Diffusion coefficient of an exclusion process with longer or concerted jumps

Each site of an infinite chain is empty (0) or holds a particle (1). Strings of adjacent sites change at these rates:
0100 ⇌ 0010: 1 both ways
0101 ⇌ 0011: 1 both ways
1100 ⇌ 1010: 1 both ways
1101 ⇌ 1011: 1 both ways
1000 ⇌ 0001: 1 both ways
1100 ⇌ 0011: 1/2 both ways
In equilibrium the sites are independent, and 0, 1 have probabilities 1/4, 3/4. Particles are conserved, so there is no gap: if nothing else is conserved, hydrodynamics predicts that a wave of small wave number k relaxes at the rate Dk². Bound the Green–Kubo coefficient D.

Bounds are rounded outwards (lower ones down, upper ones up). Percentages come from the printed bounds, and the one after “at least” is rounded down.

The density is 3/4, and the particle number's variance per site is χ = 3/16. By the Varadhan–Spohn formula, Dχ is the infimum of ΣPc(d + δG)². The sum is over the forward moves, of probability P, rate c and particle displacement d, and δG is the change in any weighted count G of local patterns. G = 0 gives Dχ ≤ (3/256) + (9/256) + (9/256) + (27/256) + (3/256)(9) + (9/256)(1/2)(16) = 147/256, so D ≤ 49/16.

Upper bounds. Let N count a pattern, with * for any site. Scaling one count optimally removes b²/A, where b = ΣPc·d·δG and A = ΣPc·δG². For G = N(1*11) − N(11*1), the flux Pc, in units of 1/1048576, splits by (d, δG) as (1, −1): 30240, (1, 0): 140448, (1, 1): 21600, (1, 2): 4320, (3, −2): 243, (3, −1): 2484, (3, 0): 6834, (3, 1): 2484, (3, 2): 243, (4, −2): 648, (4, −1): 5616, (4, 0): 12168. The distinct gains from a pattern of up to 4 sites that contains no 0, alone or less its mirror image:
G | b | A | D ≤
N(1*11) | −27/2048 | 189/2048 | 3.053
N(1*11) − N(11*1) | −27/1024 | 0.08034 | 3.017

Lower bounds. Take other reversible rates a, of either sign, on the same moves, such that forward minus backward rates in a window equal h(window less its last site) − h(window less its first). Then ΣPa·δG = 0 for every G, and Cauchy–Schwarz gives Dχ ≥ (ΣPad)²/Σ(Pa²/c).
With each rule padded to 4 sites, take a = 9 for 0100→0010, 3 for 0101→0011, 3 for 1100→1010, 5 for 1101→1011, 13 for 1000→0001, 8 for 1100→0011. Then h = 13[**1] + 22[*1*] − 11[*11] + 13[1**] − 7[1*1] − 11[11*] + 5[111], where brackets test a pattern. So Dχ ≥ (621/256)²/(2739/256), and D ≥ 2.933.
With each rule padded to 6 sites, take a = 4 for 001000→000100, 9 for 001001→000101, 9 for 101000→100100, 14 for 101001→100101, 4 for 001010→000110, 3 for 001011→000111, 7 for 101010→100110, 6 for 101011→100111, 4 for 011000→010100, 7 for 011001→010101, 3 for 111000→110100, 6 for 111001→110101, 9 for 011010→010110, 8 for 011011→010111, 8 for 111010→110110, 7 for 111011→110111, 24 for 010000→000010, 22 for 010001→000011, 22 for 110000→100010, 20 for 110001→100011, 13 for 011000→000110, 13 for 011001→000111, 13 for 111000→100110, 13 for 111001→100111. Then h = 24[***1*] − 2[***11] + 28[**1**] + 5[**1*1] − 13[**11*] − 4[**111] + 24[*1***] − 5[*1**1] − 19[*1*1*] + 8[*1*11] − 13[*11**] + 7[*111*] − 2[*1111] + 2[1***1] − 5[1**1*] + 5[1*1**] − 4[1*1*1] + 2[1*111] − 2[11***] + 8[11*1*] − 2[11*11] − 4[111**] + 2[111*1] − 2[1111*]. So Dχ ≥ (993/256)²/(13803/512), and D ≥ 2.976.

Optimizing over all patterns, or all such rates, within a window:
sites | independent choices of a | D ≥ | D ≤ | seconds
2 | – | – | 3.063 | 0.01
3 | – | – | 3.063 | <0.01
4 | 4 | 2.933 | 3.0164 | 0.01
5 | – | – | 3.0147 | 0.03
6 | 8 | 2.977 | 3.0139 | 0.2
7 | – | – | 3.0135 | 0.7
8 | 24 | 3.0088 | 3.0134 | 3
10 | 86 | 3.0119 | – | 2

So 3.0119 ≤ D ≤ 3.0134, a width of 0.050% of the upper bound. The uncorrelated estimate G = 0 is too high by at least 1.6%. With the same rates at other densities (a on 8 sites, G on 7):
density | bound from G = 0 | D ≥ | D ≤
1/4 | 7.563 | 7.509 | 7.521
1/2 | 5.250 | 5.157 | 5.171
9/10 | 1.810 | 1.797 | 1.798
27/28 | 1.287 | 1.285 | 1.286